Ising model on the sodalite net: how to share the energy among clusters

The infinite sodalite net has sites (2,1,0), (1,2,0), (2,0,1), (0,2,1), (1,0,2), (0,1,2), repeated with periods (2,2,2), (2,−2,2) and (−2,2,2), with metric R² = x² + y² + z². Each site has a spin σ = ±1, and H = Σ J σᵢσⱼ − Σ h σᵢ, counting each pair once, with couplings labelled by symmetry class.

class | R² | example | pairs per site
1 | 2 | (2,1,0) to (1,2,0) | 2
2 | 4 | (2,−1,0) to (2,1,0) | 1

Bound the ground-state energy per site, E₀, for (J₁, J₂, h) = (5, 1, 1) and (4, 3, 17).

With spatial averages M = ⟨σ⟩ and C = ⟨σᵢσⱼ⟩, the energy per site is E = 2J₁C₁ + J₂C₂ − hM. If a cluster's energy ε averages to E over its symmetry images, then E₀ ≥ min ε. Equal shares divide each coefficient by the number of such terms in the cluster. Optimized shares, from a linear program, move weight between terms that are congruent under the lattice's symmetries. Consistent marginals also allow differences of congruent products that are not in H, which average to zero too. Every bound is checked exactly on all states. The clusters need not be nested, and a site's letter also stands for its value.

sites | cluster | terms in M, C₁, C₂ | states up to symmetry
4 | a (2,0,−1), b (2,−1,0), c (2,1,0), d (2,0,1) | 4, 4, 2 | 6
7 | a (2,0,−1), b (2,−1,0), c (2,1,0), d (1,2,0), e (3,2,0), f (2,3,0), g (2,0,1) | 7, 8, 4 | 42
8 | a (−2,0,−1), b (2,0,−1), c (−2,−1,0), d (2,−1,0), e (−2,1,0), f (2,1,0), g (−2,0,1), k (2,0,1) | 8, 8, 4 | 34
12 | a (1,0,−2), b (3,0,−2), c (2,0,−1), d (1,−2,0), e (3,−2,0), f (2,−1,0), g (2,1,0), k (1,2,0), l (3,2,0), m (2,0,1), o (1,0,2), p (3,0,2) | 12, 12, 6 | 378
13 | a (1,−2,0), b (3,−2,0), c (2,−1,0), d (2,1,0), e (1,2,0), f (3,2,0), g (2,0,1), k (0,−1,2), l (4,−1,2), m (1,0,2), o (3,0,2), p (0,1,2), r (4,1,2) | 13, 12, 6 | 1140

The 4-site cluster can be checked by hand. The table below lists its states up to symmetry, with their sums of the terms in M, C₁, C₂, and their energies.
For (5, 1, 1), equal shares for (M, C₁, C₂) are (−1/4, 5/2, 1/2), which gives ε₁ ≥ −9.
For (4, 3, 17), equal shares are (−17/4, 2, 3/2), which gives ε₂ ≥ −17/2.

abcd | sums of its terms | 4ε₁ | 4ε₂
++++ | 4, 4, 2 | 40 | −24
+++− | 2, 0, 0 | −2 | −34
++−− | 0, 0, −2 | −4 | −12
+−−+ | 0, −4, 2 | −36 | −20
+−−− | −2, 0, 0 | 2 | 34
−−−− | −4, 4, 2 | 48 | 112

For (5, 1, 1), take σ = −1 only at (1,2,0), (3,2,0), (2,0,1), (0,1,2), (0,3,2), (2,0,3), with periods (4,0,0), (0,4,0), (0,0,4) (12-site cell). Its moments (M, C₁, C₂) are (0, −1, 1), so E₀ ≤ −9. The table gives a lowest state of each cluster under equal shares, and its lower bounds. Gaps, in brackets, are relative to the ordering energy (a uniformly random configuration’s energy minus this one’s), 9. Consistent marginals gain nothing over optimized shares on these clusters. An entry “same” repeats the bound to its left.

sites | lowest state | equal | optimized
4 | +−−+ | −9 | same
7 | +−−++−+ | −64/7 (1.6%) | −9
8 | ++−−−−++ | −9 | same
12 | ++−−−++−−−++ | −9 | same
13 | ++−−+++++−−++ | −122/13 (4.3%) | −9

So E₀ = −9. On 7 sites equal shares pick +−−++−+, which, averaged over the cluster's symmetries, gives ⟨b⟩ = −1 but ⟨a⟩ = 1, although these are congruent.

For (4, 3, 17), take σ = −1 only at (2,1,0), (1,0,2), (0,2,3), with periods (4,0,0), (0,4,0), (0,0,4) (12-site cell). Its moments are (1/2, 0, 0), so E₀ ≤ −17/2. Gaps, in brackets, are relative to the ordering energy, 17/2. Consistent marginals gain nothing over optimized shares on these clusters.

sites | lowest state | equal | optimized
4 | +++− | −17/2 | same
7 | ++−++++ | −85/7 (43%) | −17/2
8 | ++++++−− | −17/2 | same
12 | +++++−−+++++ | −11 (29%) | −17/2
13 | ++−−+++++−−++ | −150/13 (36%) | −28/3 (9.8%)

So E₀ = −17/2. On 7 sites equal shares pick ++−++++, which gives ⟨ac⟩ = −1 but ⟨ab⟩ = 1.

The linear programs for the two largest clusters took 0.1 s on 12 sites and 0.3 s on 13 sites.